An expectation value from energy bounds for a quartic single well

(a) A particle on the line has H = −d²/dx² + V with V = x⁴ + x²/2 − x (ħ²/2m = 1). E₀ is its lowest energy. Enclose ⟨x²⟩₀, the average in the eigenstate of energy E₀.
(b) As in (a), with V = x⁴ + x²/2 − 2x.
(c) As in (a), with V = x⁴ + x²/2 − 4x.

Bounds are rounded outwards (lower ones down, upper ones up). Gaps and percentages come from the rounded numbers as printed.

(a) If H + λO ≥ e, then E₀ + λ⟨O⟩₀ ≥ e. With an upper bound on E₀, each sign of λ bounds ⟨O⟩₀ from one side. Here O = x². Take ψ = (1 − 3x/8)φ with φ = e^(−3(x − 1/2)²/4), so that ψ′/φ = 9x²/16 − 57x/32 + 3/8. Averaging over the normalized φ², x is Gaussian with mean 1/2 and variance 1/3, so ⟨x⟩ = 1/2, ⟨x²⟩ = 7/12, ⟨x³⟩ = 5/8, ⟨x⁴⟩ = 43/48, ⟨x⁵⟩ = 41/32 and ⟨x⁶⟩ = 1229/576. Then
  norm = ⟨9x²/64 − 3x/4 + 1⟩ = 21/256 − 3/8 + 1 = 181/256
  kinetic = ⟨81x⁴/256 − 513x³/256 + 3681x²/1024 − 171x/128 + 9/64⟩ = 1161/4096 − 2565/2048 + 8589/4096 − 171/256 + 9/64 = 615/1024
  potential = ⟨9x⁶/64 − 3x⁵/4 + 137x⁴/128 − 33x³/64 + 5x²/4 − x⟩ = 1229/4096 − 123/128 + 5891/6144 − 165/512 + 35/48 − 1/2 = 839/4096
and E₀ ≤ (615/1024 + 839/4096)/(181/256) = 3299/2896 < 1.140. That decimal is used below.

For real W(x), integrating ‖ψ′ + Wψ‖² by parts gives H = A†A + U, with A = d/dx + W and U = V + W′ − W². As A†A ≥ 0, H ≥ inf U, and a number lies under U if the difference can be written with no negative term.

With λ = 2, V becomes x⁴ + 5x²/2 − x. For W = 17x/10 − 3/10,
  W′ = 17/10 and W² = 289x²/100 − 51x/50 + 9/100
  U = x⁴ − 39x²/100 + x/50 + 161/100
  U − 39/25 = x⁴ − 39x²/100 + x/50 + 1/20 = (x² − 1/5)² + (1/100)(x + 1)² ≥ 0
so H + 2O ≥ 39/25 = 1.56. Hence ⟨O⟩₀ ≥ (39/25 − 1.14)/2 = 21/100 = 0.21.

With λ = −2, V becomes x⁴ − 3x²/2 − x. For W = x²/2 + x/2 − 1/2,
  W′ = x + 1/2 and W² = x⁴/4 + x³/2 − x²/4 − x/2 + 1/4
  U = 3x⁴/4 − x³/2 − 5x²/4 + x/2 + 1/4
  U + 2/5 = 3x⁴/4 − x³/2 − 5x²/4 + x/2 + 13/20 = (3/4)(x² − x/3 − 9/10)² + (1/60)(x + 3/2)² + 1/200 ≥ 0
so H − 2O ≥ −2/5 = −0.4. Hence ⟨O⟩₀ ≤ (−2/5 − 1.14)/(−2) = 77/100 = 0.77.

So 0.210 ≤ ⟨x²⟩₀ ≤ 0.770, a gap of 118% of the observable's standard deviation (0.475). Numerically (uncertified) ⟨x²⟩₀ ≈ 0.3671. On the same scale the lower bound misses it by 33%, and the upper by 85%.

(b) Take ψ = φ = e^(−5(x − 1/3)²/6), so that ψ′/φ = 5/9 − 5x/3. Averaging over the normalized φ², x is Gaussian with mean 1/3 and variance 3/10, so ⟨x⟩ = 1/3, ⟨x²⟩ = 37/90 and ⟨x⁴⟩ = 3907/8100. Then
  kinetic = ⟨25x²/9 − 50x/27 + 25/81⟩ = 185/162 − 50/81 + 25/81 = 5/6
  potential = ⟨x⁴ + x²/2 − 2x⟩ = 3907/8100 + 37/180 − 2/3 = 43/2025
and E₀ ≤ 5/6 + 43/2025 = 3461/4050 < 0.855. That decimal is used below.

With λ = 3, V becomes x⁴ + 7x²/2 − 2x. For W = 2x − 1/2,
  W′ = 2 and W² = 4x² − 2x + 1/4
  U = x⁴ − x²/2 + 7/4
  U − 27/16 = x⁴ − x²/2 + 1/16 = (x² − 1/4)² ≥ 0
so H + 3O ≥ 27/16 > 1.687. Hence ⟨O⟩₀ ≥ (27/16 − 0.855)/3 = 111/400 > 0.277.

With λ = −1, V becomes x⁴ − x²/2 − 2x. For W = 3x²/4 + x/2 − 5/8,
  W′ = 3x/2 + 1/2 and W² = 9x⁴/16 + 3x³/4 − 11x²/16 − 5x/8 + 25/64
  U = 7x⁴/16 − 3x³/4 + 3x²/16 + x/8 + 7/64
  U − 7/72 = 7x⁴/16 − 3x³/4 + 3x²/16 + x/8 + 7/576 = (7/16)(x² − 6x/7 − 1/6)² + x²/84 ≥ 0
so H − O ≥ 7/72 > 0.097. Hence ⟨O⟩₀ ≤ (7/72 − 0.855)/(−1) = 341/450 < 0.758.

So 0.277 ≤ ⟨x²⟩₀ ≤ 0.758, a gap of 86% of the observable's standard deviation (0.557). Numerically (uncertified) ⟨x²⟩₀ ≈ 0.4625. On the same scale the lower bound misses it by 33%, and the upper by 53%.

(c) Take ψ = (1 − 3x/8)φ with φ = e^(−(x − 1)²), so that ψ′/φ = 3x²/4 − 11x/4 + 13/8. Averaging over the normalized φ², x is Gaussian with mean 1 and variance 1/4, so ⟨x⟩ = 1, ⟨x²⟩ = 5/4, ⟨x³⟩ = 7/4, ⟨x⁴⟩ = 43/16, ⟨x⁵⟩ = 71/16 and ⟨x⁶⟩ = 499/64. Then
  norm = ⟨9x²/64 − 3x/4 + 1⟩ = 45/256 − 3/4 + 1 = 109/256
  kinetic = ⟨9x⁴/16 − 33x³/8 + 10x² − 143x/16 + 169/64⟩ = 387/256 − 231/32 + 25/2 − 143/16 + 169/64 = 127/256
  potential = ⟨9x⁶/64 − 3x⁵/4 + 137x⁴/128 − 15x³/16 + 7x²/2 − 4x⟩ = 4491/4096 − 213/64 + 5891/2048 − 105/64 + 35/8 − 4 = −2543/4096
and E₀ ≤ (127/256 − 2543/4096)/(109/256) = −511/1744 < −0.293. That decimal is used below.

With λ = 1, V becomes x⁴ + 3x²/2 − 4x. For W = 5x²/8 + 5x/4 − 1,
  W′ = 5x/4 + 5/4 and W² = 25x⁴/64 + 25x³/16 + 5x²/16 − 5x/2 + 1
  U = 39x⁴/64 − 25x³/16 + 19x²/16 − x/4 + 1/4
  U − 221/1024 = (x − 7/6)²[(39/64)(x − 3/26)² + 99/5824] + 13x²/2688 ≥ 0
so H + O ≥ 221/1024 > 0.215. Hence ⟨O⟩₀ ≥ (221/1024 + 0.293) > 0.508.

With λ = −1, V becomes x⁴ − x²/2 − 4x. For W = 4x²/5 + 7x/10 − 34/25,
  W′ = 8x/5 + 7/10 and W² = 16x⁴/25 + 28x³/25 − 843x²/500 − 238x/125 + 1156/625
  U = 9x⁴/25 − 28x³/25 + 593x²/500 − 62x/125 − 1437/1250
  U + 123/100 = (9/25)(x² − 14x/9 + 2/5)² + (12/475)(x − 19/20)² + 139x²/85500 ≥ 0
so H − O ≥ −123/100 = −1.23. Hence ⟨O⟩₀ ≤ (−123/100 + 0.293)/(−1) = 937/1000 = 0.937.

So 0.508 ≤ ⟨x²⟩₀ ≤ 0.937, a gap of 60% of the observable's standard deviation (0.716). Numerically (uncertified) ⟨x²⟩₀ ≈ 0.7346. On the same scale the lower bound misses it by 32%, and the upper by 28%.